The transverse-field Ising model on a 14-site fragment of the honeycomb lattice, at Γ = 1

With Pauli matrices on 14 sites, H = C − Γ Σ Xᵢ and C = Σ J ZᵢZⱼ over 13 bonds:
J = 2 on 7–8, 7–10, 9–13, 11–12
J = 1 on 1–3, 2–6, 3–4, 4–7
J = −1 on 5–6, 5–8, 8–11, 9–10, 12–14
Bound the lowest energy E₀.

Bounds are rounded outwards (lower ones down, upper ones up), and the values g(b) are rounded down before they are summed. Errors come from the printed bounds.

C is least, −17, in 2 configurations, such as {1,4,5,6,8,9,10,11} down. So −17 − 14×1 = −31 ≤ E₀ ≤ −17. Give each site half of its bonds' energy, of size at most ½Σ|J|. Xᵢ anticommutes with that, so E₀ ≥ −3×√(1² + 0.5²) − 5×√(1² + 1²) − 4×√(1² + 1.5²) − √(1² + 2²) − √(1² + 2.5²) ≥ −22.565.

No off-diagonal element is positive, so E₀ ≥ min Hψ/ψ over configurations, for any ψ > 0 (Barta). Take ψ = r^(C/2) with r = 0.682. If flipping site i raises C by 2bᵢ, then Hψ/ψ = Σ g(bᵢ) with g(b) = −b/2 − 0.682ᵇ, which is at least −2.648 at b = 5, −2.217 at 4, −1.818 at 3, −1.466 at 2, −1.182 at 1, −1 at 0, −0.967 at −1, −1.15 at −2, −1.653 at −3, −2.623 at −4, −4.278 at −5. The worst configuration at each value of C:
C | configurations | down spins of the worst | Hψ/ψ
−17 | 2 | {1,4,5,6,8,9,10,11} | g(5) + g(4) + 4g(3) + 5g(2) + 3g(1) ≥ −23.013
−15 | 18 | {4,5,6,8,9,10,11} | g(5) + g(4) + 4g(3) + 4g(2) + 2g(1) + g(0) + g(−1) ≥ −22.332
−13 | 80 | {1,4,5,8,9,10,11} | g(5) + g(4) + 4g(3) + 3g(2) + 2g(1) + g(0) + g(−1) + g(−2) ≥ −22.016
−11 | 240 | {1,4,5,6,8,10,11} | g(5) + g(4) + 2g(3) + 4g(2) + 4g(1) + g(−2) + g(−3) ≥ −21.896
−9 | 552 | {2,3,7,11,12,13} | g(5) + 2g(3) + 6g(2) + 2g(1) + g(−1) + 2g(−3) ≥ −21.717
−7 | 1032 | {1,4…11} | 3g(3) + 4g(2) + 3g(1) + 2g(0) + g(−1) + g(−5) ≥ −22.109
−5 | 1616 | {1,4…8,10,11,13} | 2g(3) + 4g(2) + 4g(1) + 2g(0) + g(−3) + g(−5) ≥ −22.159
−3 | 2160 | {3,5,6,11,13} | 2g(3) + 3g(2) + 4g(1) + 2g(0) + g(−1) + g(−4) + g(−5) ≥ −22.63
−1 | 2492 | {3,5,6,9,11} | g(3) + 3g(2) + 5g(1) + 2g(0) + g(−3) + g(−4) + g(−5) ≥ −22.68
1 | 2492 | {2,3,5,9,11} | g(3) + 2g(2) + 5g(1) + 2g(0) + g(−2) + g(−3) + g(−4) + g(−5) ≥ −22.364
3 | 2160 | {3,5,6,9,11,13} | g(3) + 2g(2) + 4g(1) + 2g(0) + g(−2) + 2g(−3) + g(−4) + g(−5) ≥ −22.835
5 | 1616 | {3,5,6,9,11,12} | 3g(2) + 3g(1) + 2g(0) + g(−1) + 3g(−3) + g(−4) + g(−5) ≥ −22.771
7 | 1032 | {1,2,4,7,8,10} | 2g(2) + 3g(1) + 2g(0) + g(−1) + g(−2) + 3g(−3) + g(−4) + g(−5) ≥ −22.455
9 | 552 | {3,5,6,9,11,12,13} | 2g(2) + 2g(1) + 2g(0) + g(−1) + g(−2) + 4g(−3) + g(−4) + g(−5) ≥ −22.926
11 | 240 | {2,3,5,9,11,12,13} | g(2) + 2g(1) + 2g(0) + g(−1) + 2g(−2) + 4g(−3) + g(−4) + g(−5) ≥ −22.61
13 | 80 | {3,5,9,11,12,13} | g(2) + g(1) + g(0) + 2g(−1) + 3g(−2) + 4g(−3) + g(−4) + g(−5) ≥ −22.545
15 | 18 | {1,5,9,11,12,13} | g(1) + g(0) + 2g(−1) + 4g(−2) + 4g(−3) + g(−4) + g(−5) ≥ −22.229
17 | 2 | {5,9,11,12,13} | 3g(−1) + 5g(−2) + 4g(−3) + g(−4) + g(−5) ≥ −22.164
So Barta's bound is E₀ ≥ −23.013.

The eigenvector certifies −20.73957 ≤ E₀ ≤ −20.73956. It has mean X ≈ 0.54, and weight ≈ 0.24 on the 2 minima of C. Optimized Barta and Rayleigh bounds, with sizes counted after symmetry, and errors from that upper end relative to the 3.73956 that it gains below −17:
  log ψ ∝ C (1 parameter): −22.995 (60%) and −19.947 (21%)
  a weight per bond (13 parameters): −22.370 (44%) and −20.102 (17%)
  + ZᵢZⱼ at distance 2 (27 parameters, 0.5 s): −21.328 (16%) and −20.533 (5.5%)
  + all ZᵢZⱼ (91 parameters, 8 s): −21.040 (8.0%) and −20.678 (1.6%)
  + any function of each bᵢ (93 parameters, 3 s): −21.003 (7.0%) and −20.691 (1.3%)
Minimizing ⟨H⟩ subject only to ⟨O†O⟩ ≥ 0 needs no enumeration. It gives −21.197 (12%; 287 moments) with O spanned by 1 and single Paulis, −21.197 (12%; 507 moments) with bond ZZ too and −20.783 (1.2%; 2625 moments, 4 s) with all bond strings.

The two simple lower bounds at other fields, each retuned:
Γ | anticommutation ≥ | r | Barta ≥ | E₀ ≤
0.25 | −17.45 | 0.491 | −17.81 | −17.22
3 | −45.87 | 0.8524 | −45.94 | −44.10
10 | −141.25 | 0.9514 | −141.26 | −140.62